Electron capture from Li²⁺ (n = 4) into Ne⁹⁺ (n = 11)

An electron in ℝ³ has H = −½Δ − 10/r_A − 3/r_B in atomic units, with A and B fixed R apart. In ξ = (r_A+r_B)/R and η = (r_B−r_A)/R, the level 14rσ of NeLi¹²⁺ has axial angular momentum m = 0, no node in ξ and 13 nodes in η, and 15tσ has one more in η (the names are those of the united atom). How close do their energies E come for 40 ≤ R ≤ 60?

Bounds are rounded outwards (lower ones down, upper ones up). Percentages and the tables' bounds on the gap come from the printed numbers.

A's n = 11 parabolic state with n₁ = 0, n₂ = 10 has E ≈ −50/121 − 3/R − 99/(2R²) − 4356/(5R³), and B's n = 4 state with n₂ = 3 has E ≈ −9/32 − 10/R − 60/R² − 1040/(3R³). To order 1/R these uncertified curves meet at 7/(511/3872) = 53.0, and with all their terms at 53.1. Their combinations have 10 + 3 = 13 or 14 nodes in η.

With E = −2p²/R², 2r_Ar_B(H−E) is the sum of X = −∂(ξ²−1)∂ + p²(ξ²−1) − 13Rξ on ξ > 1 and Y = −∂(1−η²)∂ + p²(1−η²) − 7Rη on |η| < 1. Both levels use X's lowest eigenvalue α, with Y's 14th or 15th β. Those never coincide, so 14rσ and 15tσ can't cross. As α + β grows with p and vanishes at a level, the level is above a trial energy exactly when α + β > 0 there. On Laguerre and Legendre series, X and Y are diagonal plus a sum of squares. Dropping the squares beyond a cut gives exact floors under α and β, and zeroing the coefficients beyond it gives ceilings.
At R = 51.98 and p = 25.99, 14rσ has α ≤ −637.54 and β ≤ 637.51, so α + β ≤ −0.03, and 15tσ has α ≥ −637.55 and β ≥ 637.58, so α + β ≥ 0.03. In Y, 675.5(1−η²) − 363.9η crests at η = −0.27 with the value 724.5, 87.0 above 14rσ's β ≈ 637.5, so the electron has to tunnel from B to A.

At 51.98, cuts at N Laguerre and L Legendre terms give:
N | L | 14rσ | 15tσ | apart by at least | time
3 | 29 | [−0.697, −0.499] | [−0.648, −0.477] | overlap | 20 ms
3 | 32 | [−0.513, −0.499] | [−0.501, −0.494] | overlap | 20 ms
3 | 35 | [−0.5017, −0.5000] | [−0.5002, −0.4995] | overlap | 20 ms
3 | 38 | [−0.50021, −0.50004] | [−0.50010, −0.49993] | overlap | 20 ms
4 | 41 | [−0.500057, −0.500054] | [−0.499945, −0.499943] | 0.000109 | 20 ms
5 | 45 | [−0.500055, −0.500054] | [−0.499944, −0.499943] | 0.00011 | 30 ms

From 40 to 60 the two trade places. The last column has each one's probability (uncertified) of being on B's side of the crest in Y's potential.
R | 14rσ | 15tσ | gap ≤ | on B
40 | [−0.582, −0.581] | [−0.551, −0.550] | 0.032 | 0.94, 0.13
51.85 | [−0.50065, −0.50064] | [−0.50034, −0.50033] | 0.00032 | 0.96, 0.04
51.95 | [−0.50018, −0.50017] | [−0.50005, −0.50004] | 0.00014 | 0.75, 0.25
51.98 | [−0.5000550, −0.5000549] | [−0.4999432, −0.4999431] | 0.000112 | 0.50, 0.50
52.02 | [−0.49993, −0.49992] | [−0.49978, −0.49977] | 0.00016 | 0.18, 0.82
52.1 | [−0.49970, −0.49969] | [−0.49941, −0.49940] | 0.00030 | 0.03, 0.97
60 | [−0.484, −0.483] | [−0.468, −0.467] | 0.017 | <0.01, >0.99

A table says nothing between its rows, but the product RE falls as R grows, by the virial theorem. So on a stretch [x, y] the gap is at least (y × 15tσ's floor at y − x × 14rσ's ceiling at x)/y. For instance,
on [58, 60], (58×0.486 − 60×0.468)/60 ≥ 0.00180;
on [56.5, 58], (56.5×0.489 − 58×0.475)/58 ≥ 0.00135;
on [55.4, 56.5], (55.4×0.4919 − 56.5×0.4801)/56.5 ≥ 0.00222;
on [51.9817, 51.9873], (51.9817×0.500048 − 51.9873×0.499916)/51.9873 ≥ 7.81×10⁻⁵;
on [51.9761, 51.9817], (51.9761×0.500069 − 51.9817×0.499937)/51.9817 ≥ 7.81×10⁻⁵;
on [51.9703, 51.9761], (51.9703×0.500092 − 51.9761×0.499958)/51.9761 ≥ 7.81×10⁻⁵;
on [43.1, 45.5], (43.1×0.554 − 45.5×0.522)/45.5 ≥ 0.00277;
on [40, 43.1], (40×0.581 − 43.1×0.534)/43.1 ≥ 0.00521.
52 stretches prove a gap of at least 7.00×10⁻⁵, 92 stretches (2.8 s) prove 0.000105, and 151 stretches (4.8 s) prove 0.000110. So the least gap is in [0.000110, 0.000112], which fixes it to 1.8%; its top end is 0.040% of Li²⁺'s n = 4 binding energy.

The slopes of the two series differ by 7/R² + 21/R³ − 1574/R⁴ = 0.00252 at R = 52.0. With that, Landau–Zener theory (no bound) gives even odds of capture in one passage at the radial speed π(0.000112)²/(2 ln 2 × 0.00252) = 1.1×10⁻⁵.